Ground-state conditions on ⟨X⟩ for the transverse-field Ising ferromagnet on a bond-depleted diamond lattice, J = (−1, −0.3, −0.2), h = 2

Spins 1/2 with Pauli matrices X, Y, Z sit on an infinite diamond lattice with 1/4 of its bonds removed. Its 3D cell has eight sites (A1, A2, B1, B2, C1, C2, D1, D2), and B1(−1,0,0) is B1 shifted by (−1,0,0) cells. Each cell's twelve bonds form three symmetry classes:
class 1, J₁ = −1: A1–B1, A1–B2, A2–B1(−1,0,0), A2–B2 (making chains)
class 2, J₂ = −0.3: B1–C1, B1–C2(0,1,−1), B2–C1(0,0,1), B2–C2 (making chains)
class 3, J₃ = −0.2: A1–D1, A1–D2, A2–D1(−1,−1,0), A2–D2(0,−1,0) (making chains)
H = Σ J ZᵢZⱼ − h Σ Xᵢ counts each bond once, with h = 2. Bound x(C), the mean of ⟨X⟩ over the C sites, from both sides, for every periodic state that has the least energy per site, e.

Bounds and ranges are rounded outwards (lower ends down, upper ends up). Widths and percentages come from the printed numbers.

Let z₁, z₂, z₃ be the means of ⟨ZZ⟩ over each class and x(A), x(B), x(C), x(D) those of ⟨X⟩ over each letter's sites. Then e = −0.5 z₁ − 0.15 z₂ − 0.1 z₃ − 0.5 x(A) − 0.5 x(B) − 0.5 x(C) − 0.5 x(D). A ground state is stationary, ⟨[H, O]⟩ = 0 for any local O. It is also stable, ⟨P†[H, P]⟩ ≥ 0, as no local operator P can lower its energy (Bratteli–Kishimoto–Robinson). Both conditions are linear in the state, so they survive averaging over symmetries.

Call C1 site 0 and its neighbours B1, B2(0,0,−1) sites 1 to 2. Then
  [H, Z₀]/2i = 2Y₀
  [H, Y₀]/2i = −2Z₀ + 0.3 X₀Z₁ + 0.3 X₀Z₂
For P = aZ₀ + ibY₀, stability reads a²(2x(C)) + 2ab(2) + b²(2x(C) + 0.6 z₂) ≥ 0 for all real a and b. So x(C) > 0 and, since |⟨ZZ⟩| ≤ 1, the determinant gives 2x(C)² + 0.6 x(C) ≥ 2. That alone proves x(C) ≥ 0.861.
Stationarity of Y₀Z₁, with equivalent strings merged, is
  0.3 x(C) + 2⟨Y₀Y₁⟩ − 2z₂ + 0.3 ⟨X₀Z₁Z₂⟩ = 0.

Any state bounds e from above. These repeat a unit along the given cell vectors, perhaps with commuting or disjoint gates on top, so that interval arithmetic can evaluate them on the infinite lattice.
optimized unit | repeated by | e ≤
eight unentangled spins | (1,0,0) (0,1,0) (0,0,1) | −2.0019
eight spins with 12 commuting gates exp(−iθSᶻSᶻ), one a bond, in local axes | (1,0,0) (0,1,0) (0,0,1) | −2.0668
one 16-site and eight 1-site clusters | (2,1,−1) (1,0,1) (0,1,0) | −2.0600
one 16-site cluster joined by three 4-site gates | (1,1,−1) (1,0,1) (0,1,0) | −2.0693

The matrix ⟨P†Q⟩ over any list of operators is positive semidefinite in every state. A ground state averaged over symmetries keeps its energy, so entries can be equated under translations and 4 point operations, and many vanish or coincide by spin symmetries and time reversal. Optimizing over the remaining entries, or moments, is a semidefinite program, whose dual certificate is verified in interval arithmetic. Lists are centred on A1, B1, C1 and D1, with 1 included, and reach is the sum of an operator's sites' distances from the centre, in bonds. This positivity uses X, Y, Z to reach 2 (39+39+27+27); H's own bond strings to reach 5 (28+28+22+22); other Pauli strings on bonds to reach 1 (32+32+16+16). Stability uses X, Y, Z to reach 1 (15+15+9+9); bond strings to reach 1 (36+36+18+18). The equations come from those short products O of two listed operators whose commutator needs no new moment. Each row minimizes and maximizes x(C), and also e where no trial energy is assumed.
row | constraints | moments | equations | x(C) | width, of the possible 2 | e | seconds for x(C)
1 | positivity, and e at most the unentangled state's | 1042 | 0 | 0.810 to 1.000 | 9.5% | ≥ −2.0748 | 0.9
2 | positivity, and e at most the best trial state's | 1042 | 0 | 0.968 to 1.000 | 1.6% | ≥ −2.0748 | 1
3 | positivity and stationarity, with no trial state | 1042 | 20 | −1.000 to 1.000 | 100% | −2.0747 to 2.0747 | 0.8
4 | row 3, and stability for P on one site | 1042 | 20 | 0.977 to 0.997 | 1.0% | −2.0747 to −2.0046 | 1
5 | row 3, and stability for sums of one-site operators | 1042 | 20 | 0.986 to 0.996 | 0.50% | −2.0747 to −2.0515 | 1
6 | row 5, with bond strings in those sums | 1196 | 68 | 0.990 to 0.995 | 0.25% | −2.0747 to −2.0680 | 2
7 | row 6 without stationarity | 1196 | 0 | 0.989 to 0.996 | 0.35% | −2.0748 to −2.0677 | 1
8 | row 6, and e at most the best trial state's | 1196 | 68 | 0.990 to 0.995 | 0.25% | ≥ −2.0747 | 2
9 | row 8 with longer lists | 3138 | 68 | 0.991 to 0.995 | 0.20% | ≥ −2.0740 | 18

Row 9 takes products of spins two steps apart to reach 2 (126+126+63+63) for positivity. The trial energy alone (row 2) leaves a window of 0.032, stability and stationarity alone (row 6) leave 0.005, and together (row 8) they leave 0.005. With no wavefunction at all, the conditions prove e ≤ −2.0680, which beats the unentangled state but not the best one.

The rows' certificates aren't printed. Row 9 gives the best lower bound on e, and a trial state the best upper one. So −2.0740 ≤ e ≤ −2.0693, which is 0.0674 to 0.0721 below the unentangled state's −2.0019. Quantum Monte Carlo on 1152 sites at temperature 1/10 gives an uncertified −2.0736 ± 0.0004.
The result is 0.991 ≤ x(C) ≤ 0.995, from row 9. The unentangled state has 0.995, and the best trial state has 0.994. Row 8 also bounds other symmetry-averaged means:
mean | proved range
z₁ | 0.239 to 0.292
z₂ | 0.067 to 0.098
z₃ | 0.044 to 0.066
ZZ on A1–A2 (2 steps apart) | 0.042 to 0.167
ZZ on A1–C1 (2 steps apart) | 0.010 to 0.057
ZZ on A1–B1(−1,0,0) (3 steps apart) | −0.088 to 0.184

At other fields, row 6 needs no trial state to give:
h | x(C) | e | width of e's range, relative to its lower end
0.5 | 0.649 to 0.999 | −0.8836 to −0.6246 | 29%
1 | 0.886 to 0.997 | −1.1909 to −1.1062 | 7.1%
1.5 | 0.968 to 0.994 | −1.6067 to −1.5842 | 1.4%
2.5 | 0.995 to 0.997 | −2.5583 to −2.5557 | 0.10%
3 | 0.997 to 0.998 | −3.0480 to −3.0468 | 0.039%
4 | 0.998 to 0.999 | −4.0357 to −4.0352 | 0.012%